Levels of the one-dimensional well e^(−x²) − 0.5e^(−9x²), from integrals of the potential

On the whole line, H = −d²/dx² − g v(x), with v = e^(−x²) − 0.5e^(−9x²). Write its levels as −κ², with κ₁ > κ₂ > …. Bound κ₁ for g = 0.4, 1.2, 2.7, 5, 10 and 25, using only integrals of v and its derivatives. Relative errors are in brackets.

Bounds are rounded outwards (lower ones down, upper ones up). Percentages come from the printed numbers.

The Faddeev–Zakharov trace identities say that Σκ = I₁ + m₀, Σκ³ = I₃ − 3m₂, Σκ⁵ = I₅ + 5m₄ and Σκ⁷ = I₇ − 7m₆. The I are the Korteweg–de Vries integrals below, and mₙ = −∫₀^∞ kⁿ ln|t(k)| dk/π, where t is the transmission amplitude. Since |t| ≤ 1, the mₙ are moments of a positive measure, and dropping them gives bounds that alternate in direction.

Here v′ = x(9e^(−8x²) − 2)e^(−x²) and v″ = (4x² − 2)e^(−x²) + (9 − 162x²)e^(−9x²). Over the whole line, and enclosed in interval arithmetic,
∫v = 5√π/6 ≈ 1.4770449
∫v² = (65√2 − 12√10)√π/120 ≈ 0.79725786
∫v³ = (−2052√11 + 594√19 + 4807√3)√π/15048 ≈ 0.48403728
∫v⁴ = (1715 − 1120√3 − 120√7 + 504√5)√π/3360 ≈ 0.30838123
∫v′² = 7√2 √π/8 − 9√10 √π/50 ≈ 1.18440132
∫vv′² = −19√11 √π/121 + 5√3 √π/36 + 99√19 √π/722 ≈ 0.56268080
∫v″² = 0.003(3875√2 − 324√10)√π ≈ 23.691502

I₁ = (1/4)∫gv ≈ 0.36926122g
I₃ = (3/16)∫g²v² ≈ 0.14948585g²
I₅ = (5/32)∫(g³v³ − g²v′²/2) ≈ 0.075630825g³ − 0.092531353g²
I₇ = (35/256)∫(g⁴v⁴ − 2g³vv′² + g²v″²/5) ≈ 0.042161496g⁴ − 0.15385803g³ + 0.64781451g²

For g ≤ 2.7 there is exactly one level: I₁ > 0 requires one, a wall at x = 0 removes at most one, and a validated node count finds none on either side of it. So κ₁ lies above I₁ and I₅^(1/5) (if I₅ > 0), and below I₃^(1/3) and I₇^(1/7). Cauchy–Schwarz does better: m₂² ≤ m₀m₄ raises the lower bound, and m₄² ≤ m₂m₆ lowers the upper one. Errors are measured from the middle of the node count's interval.
- g = 0.4: the four integrals are about 0.147704, 0.0239177, −0.00996464 and 0.0948827. So κ₁ is above 0.147 (39%), and below 0.289 (19%) and 0.715 (195%). Cauchy–Schwarz leaves 0.167 (31%) to 0.284 (17%), and node counting gives 0.2426 < κ₁ < 0.2427.
- g = 1.2: the four integrals are about 0.443113, 0.215260, −0.00255508 and 0.754412. So κ₁ is above 0.443 (23%), and below 0.600 (3.8%) and 0.961 (66%). Cauchy–Schwarz leaves 0.519 (10%) to 0.594 (2.7%), and node counting gives 0.5781 < κ₁ < 0.5782.
- g = 2.7: the four integrals are about 0.997005, 1.08975, 0.814088 and 3.93481. So κ₁ is above 0.997 (1.9%) and 0.959 (5.6%), and below 1.030 (1.4%) and 1.22 (20%). Cauchy–Schwarz leaves 1.0077 (0.81%) to 1.0208 (0.48%), and node counting gives 1.01596 < κ₁ < 1.01597.

With any number of levels, κ₁³ ≤ I₃, κ₁⁷ ≤ I₇ and κ₁² ≥ I₅/I₃. If κ₁³ has to exceed I₃/2, then κ₁⁵ + (I₃ − κ₁³)^(5/3) ≥ I₅ is stronger.
- g = 5: the four integrals are about 1.84631, 3.73715, 7.14057 and 23.3140. So κ₁ is below 1.552 (3.3%) and 1.569 (4.4%), and above 1.38 (8.2%) and 1.463 (2.6%). As I₁ exceeds the best upper bound, there are at least two levels. Node counting gives 1.5025 < κ₁ < 1.5026, and numerically κ ≈ 1.503 and 0.5805, whose cubes make up 96% of I₃.
- g = 10: the four integrals are about 3.69261, 14.9486, 66.3777 and 332.538. So κ₁ is below 2.47 (9.0%) and 2.293 (1.2%), and above 2.10 (7.3%) and 2.255 (0.51%). As I₁ exceeds the best upper bound, there are at least two levels. Node counting gives 2.2664 < κ₁ < 2.2665, and numerically κ ≈ 2.266 and 1.483, whose cubes make up 99.7% of I₃.
- g = 25: the four integrals are about 9.23153, 93.4287, 1123.90 and 14470.2. So κ₁ is below 4.54 (20%) and 3.93 (4.0%), and above 3.46 (8.4%). As I₁ exceeds twice the best upper bound, there are at least three levels. Node counting gives 3.777 < κ₁ < 3.778, and numerically κ ≈ 3.778, 3.196, 1.855 and 0.6674, whose cubes make up 99.8% of I₃.